Freezing one spin at a time: a lower bound for a 16-site piece of the square lattice in the attractive Hubbard model

The sites, with one orbital each, lie on a square grid:

 1   2           3   4
 5   6   7   8   9  10
        11  12  13  14
            15  16

The 21 nearest-neighbour bonds are 1–2, 3–4, 5–6–7–8–9–10, 11–12–13–14, 15–16, 1–5, 2–6, 3–9, 4–10, 7–11, 8–12, 9–13, 10–14, 12–15 and 13–16. The Hamiltonian is H = −Σ tᵢⱼhᵢⱼ + U Σ nᵢ↑nᵢ↓, where hᵢⱼ = Σσ (c†ᵢσ cⱼσ + h.c.) hops along a bond. The hopping tᵢⱼ is 0.3 on the diagonals 1–6, 2–5, 2–7, 3–8, 3–10, 4–9, 6–11, 7–12, 8–11, 8–13, 9–12, 9–14, 10–13, 11–15, 12–16, 13–15 and 14–16, and 1 on the other bonds, with U = −4.

We bound E₀, the lowest energy of this finite lattice model with 14 electrons, from below using only 16×16 matrices.

Bounds are rounded outwards (lower ones down, upper ones up), unless marked “about”. Gaps and percentages come from the printed numbers.

The one-electron levels are −3.669, −2.646, −2.141, −1.567, −0.642, −0.440, 0.087, 0.300, 0.689, 0.708, 0.870, 1.059, 1.477, 1.759, 1.862 and 2.293, so 14 free electrons close a shell below a gap of 0.213. Minimizing the one-body part and the interaction separately gives about −50.04. From above, the best determinant found gives −36.934 and a matrix-product state of bond dimension 200 gives E₀ ≤ −38.986, a correlation energy of 2.052.

Every multiplet has a state with seven electrons of each spin. Write H = H↑ + H↓, where H↑ has the up spins' one-body terms and half of the interaction. The down electrons don't move in H↑ (a Falicov–Kimball model), so its minimum is found by freezing them on seven sites, lowering those by 2, and filling the lowest seven levels. H↓ has the same minimum. There are 11,440 patterns, and all were bounded in interval arithmetic in 0.8 s. These are the lowest eight and the highest two. A bond is cut if just one of its ends holds a frozen electron.

frozen on | equivalent patterns | nearest-neighbour bonds cut | moving electrons there | energy ≥
{2, 4, 5, 7, 9, 14, 15} | 1 | 17 | 5.45 | −20.1696
{1, 4, 7, 9, 12, 14, 16} | 1 | 19 | 5.48 | −20.1654
{1, 4, 6, 8, 11, 14, 15} | 1 | 16 | 5.42 | −20.1567
{1, 4, 6, 8, 11, 14, 16} | 1 | 16 | 5.41 | −20.1449
{1, 4, 6, 9, 11, 14, 16} | 1 | 17 | 5.43 | −20.1303
{1, 4, 6, 9, 12, 14, 16} | 1 | 19 | 5.48 | −20.1252
{1, 3, 6, 8, 10, 13, 15} | 1 | 19 | 5.51 | −20.1182
{4, 5, 7, 9, 12, 14, 16} | 1 | 19 | 5.50 | −20.1162
{1, 5, 8, 9, 12, 15, 16} | 1 | 9 | 4.94 | −18.6381
{1, 2, 6, 7, 11, 12, 15} | 1 | 6 | 4.78 | −18.6174

With {2, 4, 5, 7, 9, 14, 15} frozen, the filled levels are −4.564, −3.850, −3.214, −2.721, −2.286, −1.871 and −1.662, and the next is −0.365. Before rounding, the filled levels add up to the table's first energy, so E₀ ≥ 2×(−20.1696) = −40.3392. That closes 88% of the distance from −50.04 to the upper bound and leaves 66% of the correlation energy.

Nothing yet makes the frozen and the moving electrons share one density, as the two spins do at Sᶻ = 0 in any multiplet. Adding Σ wᵢ(nᵢ↑ − nᵢ↓) to H↑ and subtracting it from H↓ leaves H unchanged, and keeps the halves mirror images. A moving electron now pays wᵢ and a frozen one −wᵢ. The table gives densities per spin and site for the pattern above, each rounded on its own, and tuned values of w, with w₁ = 0.

site | frozen | moving | trial state | w
1 | 0 | 0.15 | 0.52 | 0
2 | 1 | 0.86 | 0.39 | 0.29
3 | 0 | 0.15 | 0.38 | 0.09
4 | 1 | 0.81 | 0.54 | −0.06
5 | 1 | 0.87 | 0.43 | 0.11
6 | 0 | 0.17 | 0.48 | 0.23
7 | 1 | 0.70 | 0.41 | 0.28
8 | 0 | 0.20 | 0.45 | 0.3
9 | 1 | 0.71 | 0.42 | 0.21
10 | 0 | 0.18 | 0.36 | 0.11
11 | 0 | 0.15 | 0.50 | 0.52
12 | 0 | 0.20 | 0.33 | 0.5
13 | 0 | 0.20 | 0.33 | 0.33
14 | 1 | 0.81 | 0.58 | 0.09
15 | 1 | 0.69 | 0.45 | 0.39
16 | 0 | 0.15 | 0.43 | 0.38

lowest patterns now | bonds cut | filled levels' sum ≥ | Σw over the pattern | energy ≥
{1, 4, 7, 9, 12, 14, 16} | 19 | −18.6800 | 1.4 | −20.0800
{4, 5, 7, 9, 12, 14, 16} | 19 | −18.5690 | 1.51 | −20.0790
{1, 3, 6, 8, 10, 11, 16} | 17 | −18.4487 | 1.63 | −20.0787
{1, 3, 6, 8, 10, 13, 15} | 19 | −18.6286 | 1.45 | −20.0786
{2, 4, 5, 7, 9, 12, 14} | 19 | −18.6585 | 1.42 | −20.0785
{2, 4, 5, 7, 9, 14, 15} | 17 | −18.7684 | 1.31 | −20.0784

So E₀ ≥ 2×(−20.0800) = −40.1600, and the gap shrinks by 13%, to 57% of the correlation energy. For other U and electron numbers N the same steps give:

U | N | a lowest pattern at w = 0 | bonds cut | E₀ ≥ | with tuned w | E₀ ≤ (determinant)
0.5 | 14 | {2, 3, 5, 9, 10, 13, 15} | 13 | −20.756 | −20.618 | −20.477
2 | 14 | {2, 3, 5, 9, 10, 13, 15} | 13 | −17.666 | −17.479 | −16.088
4 | 14 | {2, 3, 5, 8, 10, 13, 15} | 18 | −14.842 | −14.692 | −11.606
8 | 14 | {2, 4, 5, 11, 12, 14, 16} | 14 | −11.853 | −11.575 | −7.703
16 | 14 | {2, 3, 5, 10, 11, 15, 16} | 13 | −9.549 | −9.183 | −5.380
−4 | 8 | {6, 8, 10, 16} | 11 | −27.003 | −26.853 | −24.252
−4 | 10 | {1, 3, 7, 12, 14} | 13 | −31.791 | −31.568 | −28.509
−4 | 12 | {1, 4, 7, 9, 14, 15} | 15 | −36.296 | −35.987 | −32.813
−4 | 16 | {2, 4, 5, 7, 9, 12, 14, 16} | 21 | −44.302 | −44.198 | −41.041
−4 | 18 | {2, 3, 5, 6, 8, 10, 11, 13, 15} | 19 | −47.209 | −47.146 | −44.174
−4 | 20 | {2, 3, 5, 6, 8, 10, 11, 13, 14, 15} | 17 | −50.110 | −50.005 | −47.294